Building the Kantorovich potential of three electrons on 11 sites of a square lattice

A finite lattice model has three electrons, at most one per site. The sites are A (2,0), B (3,0), C (4,0), D (5,0), E (0,1), F (1,1), G (2,1), H (3,1), J (4,1), K (3,2), L (4,2):

      A B C D
  E F G H J
        K L

The Coulomb pair energy 60/r is rounded to w = 60, 42, 30, 27, 21, 20, 19, 15, 15, 12 at squared distances r² = 1, 2, 4, 5, 8, 9, 10, 16, 17, 26. The mean occupations are ρ = A 0.2, B 0.2, C 0.2, D 0.4, E 0.2, F 0.2, G 0.2, H 0.2, J 0.4, K 0.4, L 0.4. A plan is a mixture of configurations (lists of occupied sites) with these means, and V is the least mean repulsion of any plan. No quantum state with these occupations has less.

The pair energies are
   B  C  D  E  F  G  H  J  K  L
A 60 30 20 27 42 60 42 27 27 21
B    60 30 19 27 42 60 42 30 27
C       60 15 19 27 42 60 27 30
D          12 15 19 27 42 21 27
E             60 30 20 15 19 15
F                60 30 20 27 19
G                   60 30 42 27
H                      60 60 42
J                         42 60
K                            60

Given any potential u on the sites, call a configuration's repulsion minus its sum of u its net energy. If c is the lowest of the 165 net energies, averaging gives V ≥ c + Σ u_i ρ_i. Start from the potential of ρ less the one unit of charge nearest the site (its own first), rounded: u = A 49, B 61, C 61, D 44, E 31, F 42, G 59, H 78, J 72, K 60, L 59. The lowest is CGL, with c = 84 − 61 − 59 − 59 = −95, so V ≥ −95 + 170.2 = 75.2.

If every lowest configuration has at most k electrons in a set S, but ρ(S) > k, raising u on S by δ gains δ(ρ(S) − k), until a fuller configuration ties. Each step scans many sets for an S with a large gain. It lists the configurations that are lowest, then one that ties with them soonest and its present net energy. A site written twice counts double, and is raised by 2δ.
1. S = ABDJKL has ρ = 2 but gets 1 from CGL. ADK has 3 there, at 68 − 49 − 44 − 60 = −85, so δ = 10/2 = 5. Now u = (54, 66, 61, 49, 31, 42, 59, 78, 77, 65, 64), c = −100, V ≥ 80.2.
2. S = DFHJL has ρ = 1.6 but gets 1 from ADK, AJK, BEL, CGL. ADL has 2 there, at 68 − 54 − 49 − 64 = −99, so δ = 1. Now u = (54, 66, 61, 50, 31, 43, 59, 79, 78, 65, 65), c = −101, V ≥ 80.8.
3. S = BCDJ has ρ = 1.2 but gets 1 from ADK, ADL, AJK, BEL, BFL, CFL, CGL, DEH, DGL. BDK has 2 there, at 81 − 66 − 50 − 65 = −100, so δ = 1. Now u = (54, 67, 62, 51, 31, 43, 59, 79, 79, 65, 65), c = −102, V ≥ 81.
4. S = BCDEFGHHJJKKLL has ρ = 4.2 but gets at most 4 from ADK, ADL, AJK, BDK, BEL, BFL, CFL, CGL, DEH, DGL. DHL has 5 there, at 96 − 51 − 79 − 65 = −99, so δ = 3. Now u = (54, 70, 65, 54, 34, 46, 62, 85, 85, 71, 71), c = −114, V ≥ 81.6.
5. S = BCDFGHJJ has ρ = 2.2 but gets at most 2 from AJK, BDK, BEL, BFL, CFL, CGL, DEH, DGL, DHL, EJK. BEJ has 3 there, at 76 − 70 − 34 − 85 = −113, so δ = 1. Now u = (54, 71, 66, 55, 34, 47, 63, 86, 87, 71, 71), c = −116, V ≥ 81.8.

The lowest configurations can now be mixed into ρ, and such a plan attains the bound:
probability | configuration | repulsion | sum of u
0.2 | AJK | 27 + 27 + 42 = 96 | 212
0.1 | BDK | 30 + 30 + 21 = 81 | 197
0.1 | BEJ | 19 + 42 + 15 = 76 | 192
0.1 | CFL | 19 + 30 + 19 = 68 | 184
0.1 | CGL | 27 + 30 + 27 = 84 | 200
0.1 | DFH | 15 + 27 + 30 = 72 | 188
0.1 | DGL | 19 + 27 + 27 = 73 | 189
0.1 | DHL | 27 + 27 + 42 = 96 | 212
0.1 | EJK | 15 + 19 + 42 = 76 | 192
Hence V = 0.2·96 + 0.1·81 + 0.1·76 + 0.1·68 + 0.1·84 + 0.1·72 + 0.1·73 + 0.1·96 + 0.1·76 = 81.8, which is 59.8 below the mean field, Σ_{i<j} w_ij ρ_i ρ_j = 141.6. Relative to that 59.8, the gap was 11% initially, 2.7% after step 1, 1.3% after step 3 and 0.33% after step 4.